Keeping one direction of a positive remainder for a sum of exponentials

(a) A particle in three dimensions has H = −∇² + V with V = −60e^(−r) + 2e^(−2r) (ħ²/2m = 1). E₀ is its lowest energy. Compare V with a solvable potential, then improve that bound by the Cauchy–Schwarz inequality.
(b) As in (a), with V = −60e^(−r) + 6e^(−2r).

Bounds are rounded outwards (lower ones down, upper ones up). Percentages come from the rounded numbers as printed.

(a) The ground state has no node, so work among s states. On u = rψ, with u(0) = 0, H acts as −u″ + Vu. Put z = 1 − e^(−r) ∈ (0, 1), so that z′ = 1 − z and V = −58 + 56z + 2z².

With the Hulthén potential V₀ = −6/z, H₀ has levels eₙ = −(6 + (n + 1)²)²/(2n + 2)² while (n + 1)² < 6, and a continuum from −6. It has φ = z e^(−5r/2) at energy e₀ = −49/4 and a gap Δ = 6 above it. The remainder P = V − V₀ + 22 is nonnegative,
  z(V − V₀ + 22) = 6 − 36z + 56z² + 2z³ = 54(z − 1/3)² + 2z² + 2z³ ≥ 0
and dropping it gives E₀ ≥ −49/4 − 22 = −137/4.

Keep instead P ≥ |Pφ⟩⟨Pφ|/⟨P⟩ and H₀ ≥ e₀ + Δ(1 − |φ⟩⟨φ|). Their sum exceeds e₀ by at least the lower eigenvalue δ of a 2 × 2 matrix on the span of φ and Pφ, with trace Δ + ⟨P²⟩/⟨P⟩ and determinant Δ⟨P⟩. Averaging over the normalized φ², ⟨zⁿ⁺¹⟩/⟨zⁿ⟩ = (n + 3)/(n + 8), so ⟨1/z²⟩ = 21, ⟨1/z⟩ = 7/2, ⟨z⟩ = 3/8, ⟨z²⟩ = 1/6, ⟨z³⟩ = 1/12 and ⟨z⁴⟩ = 1/22. Then
  ⟨P⟩ = ⟨6/z − 36 + 56z + 2z²⟩ = 21 − 36 + 21 + 1/3 = 19/3
  ⟨P²⟩ = ⟨36/z² − 432/z + 1968 − 4008z + 2992z² + 224z³ + 4z⁴⟩ = 756 − 1512 + 1968 − 1503 + 1496/3 + 56/3 + 2/11 = 7475/33
  trace = 6 + (7475/33)/(19/3) = 8729/209 and determinant = 38
so E₀ ≥ −137/4 + δ = −137/4 + 8729/418 − √((8729/418)² − 38) > −33.32. From above, φ itself gives E₀ ≤ −137/4 + 19/3 = −335/12 < −27.91.

Take u = (1 + 7z)φ with φ = z e^(−4r), so that u′/φ = 1/z + 9 − 42z. Averaging over the normalized φ², ⟨zⁿ⁺¹⟩/⟨zⁿ⟩ = (n + 3)/(n + 11), so ⟨1/z²⟩ = 45, ⟨1/z⟩ = 5, ⟨z⟩ = 3/11, ⟨z²⟩ = 1/11, ⟨z³⟩ = 5/143 and ⟨z⁴⟩ = 15/1001. Then
  norm = ⟨1 + 14z + 49z²⟩ = 1 + 42/11 + 49/11 = 102/11
  kinetic = ⟨1/z² + 18/z − 3 − 756z + 1764z²⟩ = 45 + 90 − 3 − 2268/11 + 1764/11 = 948/11
  potential = ⟨−58 − 756z − 2056z² + 2772z³ + 98z⁴⟩ = −58 − 2268/11 − 2056/11 + 1260/13 + 210/143 = −50436/143
and E₀ ≤ (948/11 − 50436/143)/(102/11) = −6352/221 < −28.74.

So −33.32 ≤ E₀ ≤ −28.74, a gap of 16% of the binding energy. Numerically (uncertified) E₀ ≈ −28.935. On the same scale the lower bounds −34.25 and −33.32 miss it by 18% and 15%, and the upper bounds −27.91 and −28.74 by 3.5% and 0.67%. The projection recovers 17% of what dropping P lost. Temple's inequality can't use this φ and this gap, because ⟨P⟩ ≥ Δ.

(b) Put z = 1 − e^(−r) ∈ (0, 1), so that z′ = 1 − z and V = −54 + 48z + 6z².

With the Hulthén potential V₀ = −6/z, H₀ has levels eₙ = −(6 + (n + 1)²)²/(2n + 2)² while (n + 1)² < 6, and a continuum from −6. It has φ = z e^(−5r/2) at energy e₀ = −49/4 and a gap Δ = 6 above it. The remainder P = V − V₀ + 20 is nonnegative,
  z(V − V₀ + 20) = 6 − 34z + 48z² + 6z³ = (z − 1/3)²(52 + 6z) + 2/9 ≥ 0
and dropping it gives E₀ ≥ −49/4 − 20 = −129/4.

Averaging over the normalized φ², ⟨zⁿ⁺¹⟩/⟨zⁿ⟩ = (n + 3)/(n + 8), so ⟨1/z²⟩ = 21, ⟨1/z⟩ = 7/2, ⟨z⟩ = 3/8, ⟨z²⟩ = 1/6, ⟨z³⟩ = 1/12 and ⟨z⁴⟩ = 1/22. Then
  ⟨P⟩ = ⟨6/z − 34 + 48z + 6z²⟩ = 21 − 34 + 18 + 1 = 6
  ⟨P²⟩ = ⟨36/z² − 408/z + 1732 − 3192z + 1896z² + 576z³ + 36z⁴⟩ = 756 − 1428 + 1732 − 1197 + 316 + 48 + 18/11 = 2515/11
  trace = 6 + (2515/11)/6 = 2911/66 and determinant = 36
so E₀ ≥ −129/4 + δ = −129/4 + 2911/132 − √((2911/132)² − 36) > −31.42. From above, φ itself gives E₀ ≤ −129/4 + 6 = −105/4 = −26.25.

Take u = (1 + 13z/2)φ with φ = z e^(−7r/2), so that u′/φ = 1/z + 17/2 − 143z/4. Averaging over the normalized φ², ⟨zⁿ⁺¹⟩/⟨zⁿ⟩ = (n + 3)/(n + 10), so ⟨1/z²⟩ = 36, ⟨1/z⟩ = 9/2, ⟨z⟩ = 3/10, ⟨z²⟩ = 6/55, ⟨z³⟩ = 1/22 and ⟨z⁴⟩ = 3/143. Then
  norm = ⟨1 + 13z + 169z²/4⟩ = 1 + 39/10 + 507/110 = 523/55
  kinetic = ⟨1/z² + 17/z + 3/4 − 2431z/4 + 20449z²/16⟩ = 36 + 153/2 + 3/4 − 7293/40 + 5577/40 = 1407/20
  potential = ⟨−54 − 654z − 3303z²/2 + 2106z³ + 507z⁴/2⟩ = −54 − 981/5 − 9909/55 + 1053/11 + 117/22 = −7245/22
and E₀ ≤ (1407/20 − 7245/22)/(523/55) = −56973/2092 < −27.23.

So −31.42 ≤ E₀ ≤ −27.23, a gap of 16% of the zero-point energy (26.7). Numerically (uncertified) E₀ ≈ −27.304. On the same scale the lower bounds −32.25 and −31.42 miss it by 19% and 15%, and the upper bounds −26.25 and −27.23 by 3.9% and 0.28%. The projection recovers 17% of what dropping P lost. Temple's inequality can't use this φ and this gap, because ⟨P⟩ ≥ Δ.